Is there a gap in a chain of 4 species with biased exchange?

Each site of an infinite chain has the states |0⟩, |1⟩, |2⟩, |3⟩, and H = Σhᵢ, where hᵢ acts on 2 consecutive sites as P₁ + P₂ + P₃ + P₄ + P₅ + P₆, with orthogonal projectors on
P₁: |01⟩ − 4|10⟩
P₂: 2|02⟩ − 3|20⟩
P₃: |03⟩ − 4|30⟩
P₄: |12⟩ − 4|21⟩
P₅: 2|13⟩ − 3|31⟩
P₆: |23⟩ − 2|32⟩
Bound Δ, the infimum of the positive spectrum over all finite defects and domain walls between zero-energy states.

All bounds are rounded outwards (lower ones down, upper ones up). The percentage width comes from the printed bounds, as does the factor after “at least”, which is rounded down.

The moves conserve the counts N(1), N(2) and N(3). Up to period 3, the repeating patterns on which no term acts are 0, 1, 2 and 3.

Upper bounds. H maps a finite defect in such patterns only to other shapes and positions of it, and any positive level among these is at least Δ (z is the Bloch phase per step, tried at ±1). A search of hundreds of defects for low levels gave these examples:
- …000 1 000… only hops, in steps of 1. On it 17H = 17 − 4z − 4z⁻¹. At z = 1 this is 9/17.
- …222 3 222… only hops, in steps of 1. On it 5H = 5 − 2z − 2z⁻¹. At z = 1 this is 1/5.
- …000 2 000… only hops, in steps of 1. On it 13H = 13 − 6z − 6z⁻¹. At z = 1 this is 1/13.

On 3 sites, h₁+h₂ splits the strings on which it acts into connected classes. Those with the lowest nonzero levels are:
002 020 200 (and 3 more with this spectrum): [[4,−6,0], [−6,13,−6], [0,−6,9]]/13, eigenvalues 0, 7/13, 19/13
012 021 102 120 201 210: [[26,−52,−52,0,0,0], [−52,276,0,0,−102,0], [−52,0,276,−102,0,0], [0,0,−102,166,0,−52], [0,−102,0,0,166,−52], [0,0,0,−52,−52,416]]/221, characteristic polynomial x(x − 2)(3757x² − 7514x + 2724)², eigenvalues 0, 0.476 (×2), 1.52 (×2), 2
023 032 203 230 302 320: [[561,−442,−510,0,0,0], [−442,949,0,0,−260,0], [−510,0,830,−260,0,0], [0,0,−260,1261,0,−442], [0,−260,0,0,1380,−510], [0,0,0,−442,−510,1649]]/1105, characteristic polynomial x(x − 2)(221x² − 442x + 201)², eigenvalues 0, 0.699 (×2), 1.30 (×2), 2
123 132 213 231 312 321: [[286,−442,−260,0,0,0], [−442,1224,0,0,−510,0], [−260,0,1380,−510,0,0], [0,0,−510,986,0,−442], [0,−510,0,0,830,−260], [0,0,0,−442,−260,1924]]/1105, characteristic polynomial x(x − 2)(221x² − 442x + 168)², eigenvalues 0, 0.510 (×2), 1.49 (×2), 2
223 232 322 (and 1 more with this spectrum): [[1,−2,0], [−2,5,−2], [0,−2,4]]/5, eigenvalues 0, 3/5, 7/5

A short certificate, checked exactly, is M = {h₁,h₂} + ΣᵢΣ_P aᵢ(P) Pᵢ ≥ 0, where h = ΣP:
projector | a₁, a₂ | 1 − Σa
P₁ | 0.8, 0.15 | 0.05
P₂ | 0.57, 0.38 | 0.05
P₃ | 0.4, 0.55 | 0.05
P₄ | 0.45, 0.5 | 0.05
P₅ | 0.38, 0.57 | 0.05
P₆ | 0.3, 0.65 | 0.05
The anticommutators have total weight 1 at distance 1, as in H², and farther terms commute and have products ≥ 0. So the translates of M add up to at most H² − 0.05H, and Δ ≥ 0.05.

Lower bounds. Let εₘ be the least nonzero level of m consecutive terms with open ends. Terms more than 1 apart commute, so their products are ≥ 0, and ‖h‖ ≤ 1. Squaring the block and adding its translates, as Knabe did, then gives Δ ≥ (mεₘ − 1)/(m − 1), which no length below makes positive. Gosset and Mozgunov's weights j(m + 1 − j) on the terms give (35/32)(ε₅ − 1/7) at m = 5. More flexibly, a semidefinite program makes Σᵢⱼhᵢhⱼ/(m − |i − j|) − γΣhᵢ/m + Y⊗1 − 1⊗Y ≥ 0 on the block, where Y acts on the excited states of m − 1 terms, within each class of strings that they connect. Over all translates Y cancels and only distant products are missing, so H² ≥ γH and Δ ≥ γ.
m | largest matrix | εₘ ≥ | in the class of | Gosset–Mozgunov | unknowns in Y | γ | seconds
2 | 6 | 0.4756 | 012 | none | 6 | 0.0555 | 0.04
3 | 24 | 0.2989 | 0012 | none | 96 | 0.0758 | 0.1
4 | 60 | 0.2199 | 00012 | 0.0236 | 1230 | 0.0769230 | 1
5 | 180 | 0.1775 | 000012 | 0.0378 | – | not run | 0.2

What mattered at m = 4. Each version of that inequality is limited by a worst block state (uncertified), whose products at distance 0, 1, … add up to about the best γ, in units of its energy. With Y = 0 it has 14, 36, 36, 14% of its energy on successive terms (averaged over degenerate states), whereas Y forces equal shares.
version | % of its energy in the leading parts of h | products by distance | γ
Y = 0 | P₂: 80, P₁: 10, P₄: 10 | 1.000, −1.040, 0.001, ≈0 | none
no products beyond distance 1 | P₂: 44, P₅: 39, P₄: 16, P₆: 1, the rest: <1 | 1.0000, −0.9315 | 0.0684
full | P₂: 51, P₅: 49 | 1.0000, −0.9231, ≈0, ≈0 | 0.0769230

So 0.0769230 ≤ Δ ≤ 1/13, a width of under 0.001% of the upper bound. The level ε₅ exceeds Δ by a factor of at least 2.3.